Ground state of a quantum graph with one independent loop and four Dirichlet ends

The wires are AC, BE, CD, CF, DG, FG, FI, AO, BO of length 1; AB, FH, DO, GO of length 3. On each, the Hamiltonian is −d²/dx². At an end marked O, ψ = 0. At the vertices A to I, ψ is continuous and its outgoing slopes add up to zero. Bound the lowest level λ₁.

Bounds are rounded outwards (lower ones down, upper ones up), and the tabulated energies are rounded up. Gaps come from the printed bounds.

The total length is 21, and cutting BE, FH or FI would isolate a part from O, so rearrangement onto an interval with one free end gives λ₁ ≥ π²/1764 ≥ 0.00559.

The torsion function w solves −w″ = 1. Its vertex values, named after the vertices, obey Σ(own − neighbour's)/ℓ = Σℓ/2, summed over a vertex's wires, of lengths ℓ:

14A − 2B − 6C = 15
−2A + 14B − 6E = 15
−2A + 6C − 2D − 2F = 3
−6C + 14D − 6G = 15
−2B + 2E = 1
−3C + 10F − 3G − H − 3I = 9
−6D − 6F + 14G = 15
−2F + 2H = 9
−2F + 2I = 1

So (A, B, C, D, E, F, G, H, I) = (3262, 2026, 5591, 5553, 2295, 7151, 6021, 9572, 7420)/538.

wire | ℓ | w, with x from the first end | maximum | ∫w | ∫w²
AB | 3 | 1631/269 + 395x/538 − x²/2 | 6.333 at x = 395/538 | 16.9935 | 97.917
AC | 1 | 1631/269 + 1299x/269 − x²/2 | 10.39 at C | 8.3110 | 70.636
BE | 1 | 1013/269 + x − x²/2 | 4.266 at E | 4.0991 | 16.825
CD | 1 | 5591/538 + 231x/538 − x²/2 | 10.48 at x = 231/538 | 10.4402 | 109.000
CF | 1 | 5591/538 + 1829x/538 − x²/2 | 13.29 at F | 11.9253 | 142.916
DG | 1 | 5553/538 + 737x/538 − x²/2 | 11.19 at G | 10.8398 | 117.567
FG | 1 | 7151/538 − 861x/538 − x²/2 | 13.29 at F | 12.3250 | 152.274
FH | 3 | 7151/538 + 3x − x²/2 | 17.792 at H | 48.8755 | 801.670
FI | 1 | 7151/538 + x − x²/2 | 13.79 at I | 13.6252 | 185.667
AO | 1 | 1631/269 − 2993x/538 − x²/2 | 6.063 at A | 3.1149 | 12.768
BO | 1 | 1013/269 − 1757x/538 − x²/2 | 3.766 at B | 1.9662 | 5.049
DO | 3 | 5553/538 − 522x/269 − x²/2 | 10.32 at D | 17.7323 | 131.783
GO | 3 | 6021/538 − 600x/269 − x²/2 | 11.19 at G | 19.0372 | 152.454

For a positive function, the least value of −w″/w is a lower bound (Barta), so λ₁ ≥ 1/max w ≥ 0.05620. As a trial state, w gives λ₁ ≤ ∫w/∫w² ≈ 179.285/1996.53, at most 0.08980.

A bound on λ₂ comes from the trace of the Green function. Between vertices it is the inverse R of the conductance matrix, and 538R has the lower triangle

A: 344
B: 86 425
C: 236 59 531
D: 168 42 378 570
E: 86 425 59 42 963
F: 196 49 441 396 49 731
G: 156 39 351 414 39 483 615
H: 196 49 441 396 49 731 483 2345
I: 196 49 441 396 49 731 483 731 1269

Setting ψ = 0 at all vertices lowers no level, and reduces Σ1/λₙ by T = Σℓ(Rᵤᵤ + Rᵤᵥ + Rᵥᵥ)/3 = (2565 + 1111 + 1813 + 1479 + 1703 + 1599 + 1829 + 11421 + 2731 + 344 + 425 + 1710 + 1845)/1614 = 30575/1614. It leaves the lowest levels π²/9 and π²/9. So 1/λ₁ ≤ T + 9/π², or λ₁ ≥ 0.05036, and 1/λ₂ ≤ T + 18/π² − 1/0.08980, or λ₂ ≥ 0.103.

With more digits, the energy of w is 179.2853/1996.526 ≈ 0.0897986, and its variance is 21/1996.526 − 0.0897986² ≈ 0.0024545. Temple's bound is 0.0897986 − 0.0024545/(0.103 − 0.0897986), which leaves nothing. Each further step solves −v″ = w and replaces w by v. The table gives its energy and variance, and Temple's bound both with λ₂ ≥ 0.103 and with λ₂ ≥ 0.316, which an exact count of levels proves.

step | upper | variance | lower, with 0.103 | with 0.316 | smaller gap/upper | time so far
1 | 0.08980 | 0.0024545 | no bound | 0.07894 | 12% | <1 ms
2 | 0.08423 | 9.31×10⁻⁵ | 0.07926 | 0.08382 | 0.49% | 2 ms
3 | 0.0838631 | 6.24×10⁻⁶ | 0.083537 | 0.083836 | 0.032% | 4 ms
4 | 0.08383843 | 4.29×10⁻⁷ | 0.0838160 | 0.0838365 | 0.0023% | 7 ms